Ground-state bootstrap of a ring of double wells with one diagonal

On the whole of ℝ⁴, with ħ = 1, H = 0.5p_x² + 0.5p_y² + 0.5p_z² + 0.125p_w² + V and
  V = −0.5(x² + y² + z² + w²) + 0.5(x⁴ + y⁴ + z⁴ + w⁴) + 0.5[(x − w)⁴ + (x − y)⁴ + (x − z)⁴ + (y − z)⁴ + (z − w)⁴].
Bound the ground energy E₀ on both sides.

Bounds, including derived ones, are rounded outwards (lower ones down, upper ones up). Widths, growth factors and percentages come from the printed numbers, and keep two significant digits.

Expanded, V = 2x⁴ − 2x³y − 2x³z − 2x³w + 3x²y² + 3x²z² + 3x²w² − 2xy³ − 2xz³ − 2xw³ + 1.5y⁴ − 2y³z + 3y²z² − 2yz³ + 2z⁴ − 2z³w + 3z²w² − 2zw³ + 1.5w⁴ − 0.5x² − 0.5y² − 0.5z² − 0.5w². The ground state is invariant under (x, y, z, w) → (−x, −y, −z, −w) and (x, z) → (z, x). The partial derivatives of V are
  V_x = 8x³ − 6x²y − 6x²z − 6x²w + 6xy² + 6xz² + 6xw² − 2y³ − 2z³ − 2w³ − x
  V_y = −2x³ + 6x²y − 6xy² + 6y³ − 6y²z + 6yz² − 2z³ − y
  V_z = −2x³ + 6x²z − 6xz² − 2y³ + 6y²z − 6yz² + 8z³ − 6z²w + 6zw² − 2w³ − z
  V_w = −2x³ + 6x²w − 6xw² − 2z³ + 6z²w − 6zw² + 6w³ − w
Stationarity, ⟨[H, O]⟩ = 0, gives
  O = xp_x: ⟨p_x²⟩ = 8⟨x⁴⟩ − 6⟨x³y⟩ − 6⟨x³z⟩ − 6⟨x³w⟩ + 6⟨x²y²⟩ + 6⟨x²z²⟩ + 6⟨x²w²⟩ − 2⟨xy³⟩ − 2⟨xz³⟩ − 2⟨xw³⟩ − ⟨x²⟩
  O = yp_y: ⟨p_y²⟩ = −2⟨x³y⟩ + 6⟨x²y²⟩ − 6⟨xy³⟩ + 6⟨y⁴⟩ − 6⟨y³z⟩ + 6⟨y²z²⟩ − 2⟨yz³⟩ − ⟨y²⟩
  O = wp_w: ⟨p_w²⟩ = −8⟨x³w⟩ + 24⟨x²w²⟩ − 24⟨xw³⟩ − 8⟨z³w⟩ + 24⟨z²w²⟩ − 24⟨zw³⟩ + 24⟨w⁴⟩ − 4⟨w²⟩
  O = xp_y − yp_x: −2⟨x⁴⟩ − 2⟨x³y⟩ + 6⟨x²yz⟩ + 6⟨x²yw⟩ − 6⟨xy²z⟩ − 6⟨xyw²⟩ − 2⟨xz³⟩ + 2⟨y⁴⟩ + 2⟨yz³⟩ + 2⟨yw³⟩ = 0
  O = 0.25xp_w − wp_x: −0.5⟨x⁴⟩ − 6.5⟨x³w⟩ + 6⟨x²yw⟩ + 6⟨x²zw⟩ + 4.5⟨x²w²⟩ − 6⟨xy²w⟩ − 0.5⟨xz³⟩ − 4.5⟨xz²w⟩ − 1.5⟨xzw²⟩ − 4.5⟨xw³⟩ + 2⟨y³w⟩ + 2⟨z³w⟩ + 2⟨w⁴⟩ + 0.75⟨xw⟩ = 0
  O = yp_z − zp_y: −2⟨x³y⟩ + 2⟨x³z⟩ + 6⟨xy²z⟩ − 6⟨xyz²⟩ − 2⟨y⁴⟩ + 2⟨yz³⟩ − 6⟨yz²w⟩ + 6⟨yzw²⟩ − 2⟨yw³⟩ + 2⟨z⁴⟩ = 0
So E₀ = ⟨ε⟩, with ε = 6x⁴ − 6x³y − 6x³z − 6x³w + 9x²y² + 9x²z² + 9x²w² − 6xy³ − 6xz³ − 6xw³ + 4.5y⁴ − 6y³z + 9y²z² − 6yz³ + 6z⁴ − 6z³w + 9z²w² − 6zw³ + 4.5w⁴ − x² − y² − z² − w².

Every state has ⟨O†O⟩ ≥ 0, and the ground state also has ⟨O†[H, O]⟩ ≥ 0, as O cannot lower its energy. For O = ∂_x + W, with a polynomial W, these are ⟨P⟩ ≥ 0 and ⟨N⟩ ≥ 0, where
  P = xV_x + W² − W_x, N = ½V_xx − 2WV_x + 0.5W_x² + 0.5W_y² + 0.5W_z² + 0.125W_w², and likewise in the other variables, with their own ⟨p²⟩ from above as the first term of P.

From below:
  O = ∂_x + 1.9x − 0.4y − 0.4z − 0.6w: P₁ = 8x⁴ − 6x³y − 6x³z − 6x³w + 6x²y² + 6x²z² + 6x²w² − 2xy³ − 2xz³ − 2xw³ + 2.61x² − 1.52xy − 1.52xz − 2.28xw + 0.16y² + 0.32yz + 0.48yw + 0.16z² + 0.48zw + 0.36w² − 1.9
  O = ∂_y − 0.4x + 1.6y − 0.4z − 0.3w: P₂ = −2x³y + 6x²y² − 6xy³ + 6y⁴ − 6y³z + 6y²z² − 2yz³ + 0.16x² − 1.28xy + 0.32xz + 0.24xw + 1.56y² − 1.28yz − 0.96yw + 0.16z² + 0.24zw + 0.09w² − 1.6
  O = ∂_z − 0.4x − 0.4y + 1.9z − 0.6w: P₃ = −2x³z + 6x²z² − 6xz³ − 2y³z + 6y²z² − 6yz³ + 8z⁴ − 6z³w + 6z²w² − 2zw³ + 0.16x² + 0.32xy − 1.52xz + 0.48xw + 0.16y² − 1.52yz + 0.48yw + 2.61z² − 2.28zw + 0.36w² − 1.9
  O = ∂_w − 0.6x − 0.3y − 0.6z + 2.4w: P₄ = −8x³w + 24x²w² − 24xw³ − 8z³w + 24z²w² − 24zw³ + 24w⁴ + 0.36x² + 0.36xy + 0.72xz − 2.88xw + 0.09y² + 0.36yz − 1.44yw + 0.36z² − 2.88zw + 1.76w² − 2.4
  ε − 0.5P₁ − 0.5P₂ − 0.5P₃ − 0.125P₄ = 2x⁴ − 2x³y − 2x³z − 2x³w + 3x²y² + 3x²z² + 3x²w² − 2xy³ − 2xz³ − 2xw³ + 1.5y⁴ − 2y³z + 3y²z² − 2yz³ + 2z⁴ − 2z³w + 3z²w² − 2zw³ + 1.5w⁴ − 2.51x² + 1.195xy + 1.27xz + 1.14xw − 1.95125y² + 1.195yz + 0.18yw − 2.51z² + 1.14zw − 1.625w² + 3
This is 1.75 plus a sum of squares, whose exact Gram matrix has size 11.
Hence E₀ ≥ 1.75.

Give weight 1 to x, y, z and w and weight 2 to each momentum. Both conditions, for all O up to a total weight, and stationarity, for products of two such O, form a semidefinite program in the moments. Its least and greatest ⟨H⟩ bound E₀, and its duals are checked exactly. The width between the bounds is relative to the zero-point energy, E₀ − min V ≈ 3.11.

constraints | free moments | lower | upper | width | seconds
⟨V⟩ with position moments only | 29 | −0.5001 | none | — | 0.04
weight 2, without ⟨O†[H, O]⟩ ≥ 0 | 26 | 1.85 | none | — | 0.06
weight 2 (19 operators) | 26 | 1.85 | 3.56 | 0.55 | 0.1
weight 3 (55 operators) | 88 | 2.6063 | 2.714 | 0.035 | 1
weight 4 (140 operators) | 228 | 2.613818 | 2.6155 | 5.4×10⁻⁴ | 21

Trial states give E₀ ≤ 2.97 (Hartree product) and E₀ ≤ 2.613890 (15 oscillator states a variable). The bootstrap's upper bound passes the first at weight 3.

With constraints left out at weight 3, each bound's distance from the opposite end of the best interval, [2.613818, 2.613890], grows by the factor in brackets:

restriction | lower | upper
momenta appear in no product | 2.592 (×2.9) | 3.43 (×8.1)
no O above weight 2 mixes three variables | 2.6054 (×1.1) | 2.72 (×1.1)
⟨O†O⟩ only without momenta | 0.62 (×260) | 3.45 (×8.3)
⟨O†[H, O]⟩ ≥ 0 only to weight 2, stationarity kept | 1.85 (×100) | 3.56 (×9.4)
no O of weight 3 acts on x or z | 2.08 (×70) | 3.36 (×7.4)

The same constraints bound other means. The further columns are uncertified.

mean of | certified at weight 3 | a loose optimum at weight 2, without ⟨O†[H, O]⟩ ≥ 0 | Hartree product state
x² | [0.274, 0.309] | 0.40 | 0.20
y² | [0.296, 0.334] | 0.44 | 0.22
w² | [0.192, 0.229] | 0.30 | 0.13
xy | [0.102, 0.137] | 0.19 | 0 within 10⁻⁴
zw | [0.084, 0.119] | 0.16 | 0 within 10⁻⁴
yw | [0.061, 0.099] | 0.14 | 0 within 10⁻⁴
x⁴ | [0.219, 0.256] | 0.29 | 0.11
p_x² | [1.197, 1.246] | 0.95 | 1.30

O = 0.21x + 0.19y + 0.21z + w − 0.01x³ − 0.03x²y − 0.03yz² − 0.01z³ has zero mean, ⟨O[H, O]⟩ ≤ 0.1792 and ⟨O²⟩ ≥ 0.3352, so E₁ − E₀ ≤ 0.535 (diagonalization gives 0.476). A Gaussian with variances 0.19, 0.22, 0.19 and 0.13 gives E₀ ≤ 2.994, above the best upper bound by 12% of the zero-point energy. The harmonic approximation min V + ½Σω, with min V ≈ −0.5 and ω ≈ 0.71, 1.41, 1.41, 1.41, gives 1.97, which is provably too low.